A particle in a polyomino of 17 squares

· · A · · ·
B C D E F G
H I J K L M
· N O P Q ·

A to Q are unit squares. Bound the lowest eigenvalue λ of the continuum −∇² in the lettered region, with ψ = 0 on its walls. Is the five-point finite-difference eigenvalue a bound here?

Bounds are rounded outwards (lower ones down, upper ones up). Gaps and percentages come from the printed bounds.

Enlarging the region lowers λ, so the enclosing 6×4 box gives λ ≥ π²(1/36 + 1/16) ≥ 0.8910. Rounding it into a disc of the same area 17 also lowers it (Faber–Krahn), so λ ≥ 2.4048²π/17 ≥ 1.068. Along a wall-to-wall chord of length ℓ, the kinetic energy is at least π²/ℓ² per unit probability. Summed over the axis-parallel chords through a point, 1/ℓ² is 1/36 + 1/16 = 13/144 in D and J; 1/16 + 1/16 = 1/8 in O; 1/36 + 1/9 = 5/36 in C, E, F, I, K and L; 1/16 + 1/9 = 25/144 in N, P and Q; 1/36 + 1/4 = 5/18 in B, G, H and M; 1/16 + 1 = 17/16 in A. So λ ≥ 13π²/144 ≥ 0.8910.

The inscribed 4×3 rectangle CDEFIJKLNOPQ gives λ ≤ 25π²/144 ≤ 1.714. A better trial state mixes the normalized ground states of two rectangles, each extended by zero: u₁ on CDEFIJKLNOPQ (4×3, level 1.714) and u₂ on BCDEFGHIJKLM (6×2, level 2.742). Where they overlap, (∫uᵢuⱼ, ∫∇uᵢ·∇uⱼ) is (0.758, 1.04) for u₁u₂. These are rounded to the safe side, and ψ = 5u₁ + u₂ has ∫ψ² ≥ 33.58 and ∫|∇ψ|² ≤ 55.992, so λ ≤ 1.668.

Hersch's method gives each shared edge its own number p, and adds p∫ψ² over that edge to the energy on one side and −p∫ψ² on the other, which changes nothing in total. Each square then separates into intervals with these Robin coefficients at their ends (∞ at walls), and λ is at least the lowest square's level. The table gives each interval's two coefficients and its ground state, with rounded constants and coordinates measured within the square, and adds up the exact levels, each rounded down.

square | x ends: ground state | y ends: ground state | level ≥
A | (∞, ∞): sin(πx) | (−2.92, ∞): sinh(2.90(1−y)) | 9.869 − 8.425 = 1.444
B | (∞, −0.99): sin(0.173x) | (−0.48, ∞): sin(1.19(1−y)) | 0.029 + 1.407 = 1.436
C | (0.99, −0.62): sinh(0.466x + 0.51) | (−0.38, ∞): sin(1.28(1−y)) | −0.218 + 1.645 = 1.427
D | (0.62, 0.27): cos(0.897x − 0.60) | (−0.45, 2.92): sin(0.788(1−y) + 0.26) | 0.804 + 0.621 = 1.425
E | (−0.27, 0.45): sin(0.235(1−x) + 0.48) | (−0.49, ∞): sin(1.18(1−y)) | 0.055 + 1.382 = 1.437
F | (−0.45, 0.99): sin(0.283(1−x) + 0.28) | (−0.5, ∞): sin(1.17(1−y)) | 0.080 + 1.358 = 1.438
G | (−0.99, ∞): sin(0.173(1−x)) | (−0.48, ∞): sin(1.19(1−y)) | 0.029 + 1.407 = 1.436
H | (∞, −1.56): sinh(1.37x) | (∞, 0.48): sin(1.83y) | −1.881 + 3.340 = 1.459
I | (1.56, −0.46): sin(0.528x + 0.33) | (0.97, 0.38): cos(1.07y − 0.73) | 0.278 + 1.154 = 1.432
J | (0.46, 0.03): cos(0.657x − 0.61) | (0.65, 0.45): cos(1.00y − 0.58) | 0.431 + 0.999 = 1.430
K | (−0.03, 0.52): cos(0.637x + 0.047) | (0.64, 0.49): cos(1.01y − 0.56) | 0.406 + 1.027 = 1.433
L | (−0.52, 1.56): sin(0.412(1−x) + 0.26) | (0.95, 0.5): cos(1.12y − 0.70) | 0.169 + 1.258 = 1.427
M | (−1.56, ∞): sinh(1.37(1−x)) | (∞, 0.48): sin(1.83y) | −1.881 + 3.340 = 1.459
N | (∞, −0.5): sin(1.17x) | (∞, −0.97): sin(0.299y) | 1.358 + 0.089 = 1.447
O | (0.5, 0.02): cos(0.671x − 0.64) | (∞, −0.65): sin(0.990y) | 0.449 + 0.979 = 1.428
P | (−0.02, 0.53): cos(0.652x + 0.031) | (∞, −0.64): sin(1.00y) | 0.425 + 1.005 = 1.430
Q | (−0.53, ∞): sin(1.13(1−x)) | (∞, −0.95): sin(0.385y) | 1.284 + 0.148 = 1.432

Hence λ ≥ 1.425, set by D. Subdividing tightens this. Each row below uses the optimal p on its grid for the lower bound, and Rayleigh–Ritz with piecewise biquadratic functions for the upper one. Graded parts grow as 1:3:5:… from both ends.

parts per side | numbers p | functions | lower | upper | gap/upper | time
1 | 24 | 49 | 1.432 | 1.498 | 4.4% | 8 ms
2 equal | 116 | 233 | 1.451 | 1.489 | 2.6% | 20 ms
4 equal | 504 | 1009 | 1.467 | 1.486 | 1.3% | 40 ms
8 equal | 2096 | 4193 | 1.4762 | 1.4844 | 0.55% | 0.1 s
8 graded | 2096 | 4193 | 1.4797 | 1.4837 | 0.27% | 0.1 s
16 graded | 8544 | 17089 | 1.4824 | 1.4836 | 0.081% | 1.0 s

The certificate's 1.425 closes 86% of the gap between Faber–Krahn's 1.068 and the upper bound 1.4836.

On a box, the five-point Laplacian always underestimates λ. On this region it gives, in floating point:

spacing | inner points | eigenvalue | verdict
1/2 | 49 | 1.5062 | too high
1/3 | 124 | 1.5024 | too high
1/4 | 233 | 1.4984 | too high
1/6 | 553 | 1.4934 | too high
1/8 | 1009 | 1.4907 | too high
1/12 | 2329 | 1.4880 | too high
1/16 | 4193 | 1.4867 | too high
1/24 | 9553 | 1.4854 | too high

So it is not a lower bound here.